Effective mass along ∇y from the ground state's density, in a base-centred orthorhombic lattice with space group Cmce

In the infinite continuum, H = −∇² + (∇²√ρ)/√ρ has ground state √ρ, where

ρ = 1 + 0.8 C₁ + 0.6 C₂
C₁ = cos x cos y cos z
C₂ = cos x sin y sin 2z

The coordinates are the phases of the reciprocal basis vectors, in which ∇² = ∂x² + 1.5∂y² + 0.5∂z². For small k along ∇y the lowest band is φ|k|². Bound φ = m/m*, which is also a mean-field condensate's superfluid fraction at this density.

Bounds are rounded outwards (lower ones down, upper ones up). Percentages come from the printed numbers.

For periodic u, the state √ρ exp(iκ(y + u)) has energy κ²J, where J = ⟨ρ|∇(y + u)|²⟩ is a mean over the cell. The best u is exact to order κ², so φ = min J/1.5. Subdividing the cell proves 0.13 ≤ ρ ≤ 1.87, so φ ≥ 0.13. By Cauchy–Schwarz, any conserved current also gives a lower bound. A uniform one gives φ ≥ 1/⟨1/ρ⟩ ≥ 0.81, and straight streamlines (Leggett) the mean of each line's harmonic mean, φ ≥ 0.85. At fixed y, ρ averages to 1, so no u(y) improves on φ ≤ 1.

Any u has a residual r = ∇·ρ∇(y + u), and correcting it would lower J by exactly ⟨r (−∇·ρ∇)⁻¹ r⟩. Replacing ρ there by its extremes puts the minimum between J − R/0.13 and J − R/1.87, where R = ⟨r (−∇²)⁻¹ r⟩. These 16 waves are needed, with −∇²f = tf:

wave | t | mean square
f₁ = cos x sin y cos z | 3 | 1/8
f₂ = cos x cos y sin 2z | 4.5 | 1/8
f₃ = sin z | 0.5 | 1/2
f₄ = cos 2x sin z | 4.5 | 1/4
f₅ = sin 3z | 4.5 | 1/2
f₆ = sin 2y | 6 | 1/2
f₇ = cos 2y sin z | 6.5 | 1/4
f₈ = sin 2y cos 2z | 8 | 1/4
f₉ = cos 2x sin 3z | 8.5 | 1/4
f₁₀ = cos 2x sin 2y | 10 | 1/4
f₁₁ = cos 2x cos 2y sin z | 10.5 | 1/8
f₁₂ = cos 2y sin 3z | 10.5 | 1/4
f₁₃ = cos 2x sin 2y cos 2z | 12 | 1/8
f₁₄ = sin 2y cos 4z | 14 | 1/4
f₁₅ = cos 2x cos 2y sin 3z | 14.5 | 1/8
f₁₆ = cos 2x sin 2y cos 4z | 18 | 1/8

∇y·∇C₁ = −1.5 f₁ and ∇y·∇C₂ = 1.5 f₂. So u = 0 has r = −1.2 f₁ + 0.9 f₂ and R = 1.2²×(1/8)/3 + 0.9²×(1/8)/4.5 ≈ 0.08250, giving 0.576 ≤ φ ≤ 0.971, which gains nothing from below. Next vary u in f₁ and f₂.

−∇·(C₁∇f₁) = (3/8) f₆ + (1/2) f₈ + (5/8) f₁₀ + (3/4) f₁₃
−∇·(C₂∇f₁) = −(1/16) f₃ + (3/16) f₄ + (3/16) f₅ − (5/16) f₇ + (7/16) f₉ − (9/16) f₁₁ − (9/16) f₁₂ − (13/16) f₁₅
−∇·(C₁∇f₂) = (1/8) f₃ + (3/8) f₄ + (3/8) f₅ + (1/2) f₇ + (5/8) f₉ + (3/4) f₁₁ + (3/4) f₁₂ + f₁₅
−∇·(C₂∇f₂) = (3/8) f₆ + (5/8) f₁₀ − (7/8) f₁₄ − (9/8) f₁₆

With coefficients c₁ and c₂, J = 1.5 + 0.3 c₁ − 0.225 c₂ + 0.375 c₁² + 0.5625 c₂². Near its minimum, u = −0.4 f₁ + 0.2 f₂ has J ≈ 1.4175 and
r = −0.035 f₃ − 0.015 f₄ − 0.015 f₅ + 0.075 f₆ − 0.155 f₇ + 0.16 f₈ + 0.005 f₉ + 0.125 f₁₀ − 0.255 f₁₁ − 0.255 f₁₂ + 0.24 f₁₃ + 0.105 f₁₄ − 0.355 f₁₅ + 0.135 f₁₆.
Then R ≈ 0.00818 (its largest parts being 19% from f₁₂, 15% from f₃ and 13% from f₁₅), so 0.903 ≤ φ ≤ 0.943. The best u has the symmetry of ∇y·∇ρ, and all such waves up to a cutoff give:

symmetrized waves in u | J/1.5 ≤ | φ ≥ | φ ≤ | width/(1 − φ) | time
5 with t ≤ 4.5 | 0.945 | 0.907 | 0.942 | 56% | 1 ms
11 with t ≤ 10 | 0.943 | 0.916 | 0.941 | 40% | 1 ms
26 with t ≤ 16.5 | 0.9386 | 0.9336 | 0.9383 | 7.5% | 1 ms
58 with t ≤ 28.5 | 0.9379 | 0.9363 | 0.9378 | 2.4% | 2 ms
128 with t ≤ 52.5 | 0.93758 | 0.93735 | 0.93757 | 0.35% | 3 ms
283 with t ≤ 90.5 | 0.937533 | 0.937506 | 0.937532 | 0.042% | 7 ms
586 with t ≤ 150 | 0.9375271 | 0.9375246 | 0.9375269 | 0.0037% | 22 ms

So 1.0666360 ≤ m*/m ≤ 1.0666387. Second order in ρ − 1 gives 1 − 0.08250/1.5, which is provably too high, by about 12% of 1 − φ. Along ∇x, φ lies in [0.9602, 0.9603], so that direction is lighter. Along ∇z, φ lies in [0.9632, 0.9633], so that direction is lighter.

Changing the modulation gives:

ρ | second order | certified φ
1 + 0.4 C₁ + 0.3 C₂ | 0.9863 | [0.9858, 0.9859]
1 + 0.6 C₂ | 0.9850 | [0.9845, 0.9846]
1 + 0.8 C₁ | 0.9600 | [0.9569, 0.9570]